Ten quantum particles joined as a tree with five leaves: bounds from springs

Ten distinguishable particles of mass 1 move in the three-dimensional continuum at zero total momentum. They are bonded along 1–2, 1–3, 2–5, 2–9, 3–4, 5–6, 5–7, 5–8, 9–10, and H = Σpᵢ²/2mᵢ + Σ_bonds v(r), with ħ = 1. Bound the ground-state energy E for v = −1/√r and v = r⁶.

Bounds are rounded outwards (lower ones down, upper ones up), and the constants in their formulas in the safe direction. Percentages come from the printed numbers.

If the kinetic energy is at least Σap², with each p conjugate to its bond, then E is at least the sum of the lowest levels e(a) of ap² + v. The naive split divides each particle's 1/2m equally among its bonds. Any springs kr²/2 on the bonds give a split that wastes nothing: if their ground state has ⟨r²⟩ = (3/2)D on a bond, then a = kD²/2 and p = Σₗ⟨rₗ·r⟩pₗ/⟨r²⟩ (optimized Hall–Post). In the tables D, a and e are rounded down in turn, and sums count each bond of a row. For k = 1 the normal modes' z = ω² solve (z − 1)²(z⁷ − 16z⁶ + 99z⁵ − 300z⁴ + 463z³ − 342z² + 102z − 10) = 0, and are 0.202, 0.316, 1, 1, 1.20, 2.13, 3.05, 3.80, 5.31, so Σω = ΣD ≈ 11.6.
bonds | naive a | D | a
1–2 | 1/4 + 1/6 = 5/12 | 1.23633 | 0.76425
1–3 | 1/4 + 1/4 = 1/2 | 1.28784 | 0.82926
2–5 | 1/6 + 1/8 = 7/24 | 1.16752 | 0.68155
2–9 | 1/6 + 1/4 = 5/12 | 1.24891 | 0.77988
3–4 | 1/4 + 1/2 = 3/4 | 1.35729 | 0.92111
5–6, 5–7, 5–8 | 1/8 + 1/2 = 5/8 | 1.30393 | 0.85011
9–10 | 1/4 + 1/2 = 3/4 | 1.35424 | 0.91698

For v = −1/√r, scaling gives e(a) ≥ −0.438042/a^(1/3). The best springs obey k ∝ 1/D^(5/4), solved by iteration (0.1 s) and rounded.
bond | naive e | e at k = 1 | tuned k | D | a | e
1–2 | −0.5865 | −0.47912 | 0.88 | 1.3214 | 0.7682 | −0.47829
1–3 | −0.5519 | −0.46626 | 0.78 | 1.4574 | 0.8283 | −0.46644
2–5 | −0.6606 | −0.49776 | 1 | 1.1929 | 0.7115 | −0.49068
2–9 | −0.5865 | −0.47589 | 0.85 | 1.3575 | 0.7831 | −0.47524
3–4 | −0.4822 | −0.45021 | 0.66 | 1.6629 | 0.9125 | −0.45162
5–6 (×3) | −0.5124 | −0.46241 | 0.75 | 1.4988 | 0.8424 | −0.46382
9–10 | −0.4822 | −0.45089 | 0.67 | 1.6432 | 0.9045 | −0.45295
Summing over bonds gives E ≥ −4.8871 (naive), −4.20736 (k = 1) and −4.20668 (tuned k). Parabolas α + 0.0227 kr²/2 that touch v lie above it, so envelope theory gives Σα + (3/2)Σω ≤ −5.7715 + 15.3261 × √0.0227, and E ≤ −3.4623. A Gaussian with variances sD has ⟨H⟩ ≤ 3.8316/s − 7.0534/s^(1/4), so E ≤ −4.0842 at s = 2.81. Write it as exp(−ρ²/4s). Any function of this hyperradius ρ sees at most −0.56765∇² − 15.889/√ρ in 27 dimensions, the operator that reproduces those terms, so E ≤ −4.0989. On a tree, a product of two-body ground states has no cross terms, so E ≤ 9 e(1) ≤ −3.9423, as e(1) ≤ −0.438041.
Thus −4.20668 ≤ E ≤ −4.0989. Relative to the best upper bound, the three splits fall short by 19%, 2.6% and 2.6%, and the envelope misses by 16%. Tuning the springs closes under 1% of the gap left at k = 1.

For v = r⁶, scaling gives e(a) ≥ 4.33859 a^(3/4). The best springs obey k ∝ D², solved by iteration (0.1 s) and rounded.
bond | naive e | e at k = 1 | tuned k | D | a | e
1–2 | 2.250 | 3.5462 | 0.91 | 1.29549 | 0.76362 | 3.5441
1–3 | 2.579 | 3.7702 | 0.95 | 1.32181 | 0.82991 | 3.7724
2–5 | 1.721 | 3.2544 | 0.85 | 1.25367 | 0.66796 | 3.2056
2–9 | 2.250 | 3.6005 | 0.92 | 1.30164 | 0.77936 | 3.5987
3–4 | 3.496 | 4.0792 | 1 | 1.35915 | 0.92364 | 4.0876
5–6 (×3) | 3.049 | 3.8410 | 0.96 | 1.33313 | 0.85307 | 3.8511
9–10 | 3.496 | 4.0655 | 1 | 1.35730 | 0.92113 | 4.0793
Summing over bonds gives E ≥ 24.939 (naive), 33.8390 (k = 1) and 33.8410 (tuned k). Parabolas α + 4.99 kr²/2 that touch v lie below it, so envelope theory gives Σα + (3/2)Σω ≥ −12.563 + 16.880 × √4.99, and E ≥ 25.144. A Gaussian with variances sD has ⟨H⟩ ≤ 4.2202/s + 2181.8 s³, so E ≤ 35.313 at s = 0.159. Functions of its hyperradius see at most −0.62522∇² + 0.089886 ρ⁶ in 27 dimensions, so E ≤ 35.013. On a tree, a product of two-body ground states has no cross terms, so E ≤ 9 e(1) ≤ 39.048, as e(1) ≤ 4.3386.
Thus 33.8410 ≤ E ≤ 35.013. Relative to the best upper bound, the three splits fall short by 29%, 3.4% and 3.3%, and the envelope misses by 28%. Tuning the springs closes under 1% of the gap left at k = 1.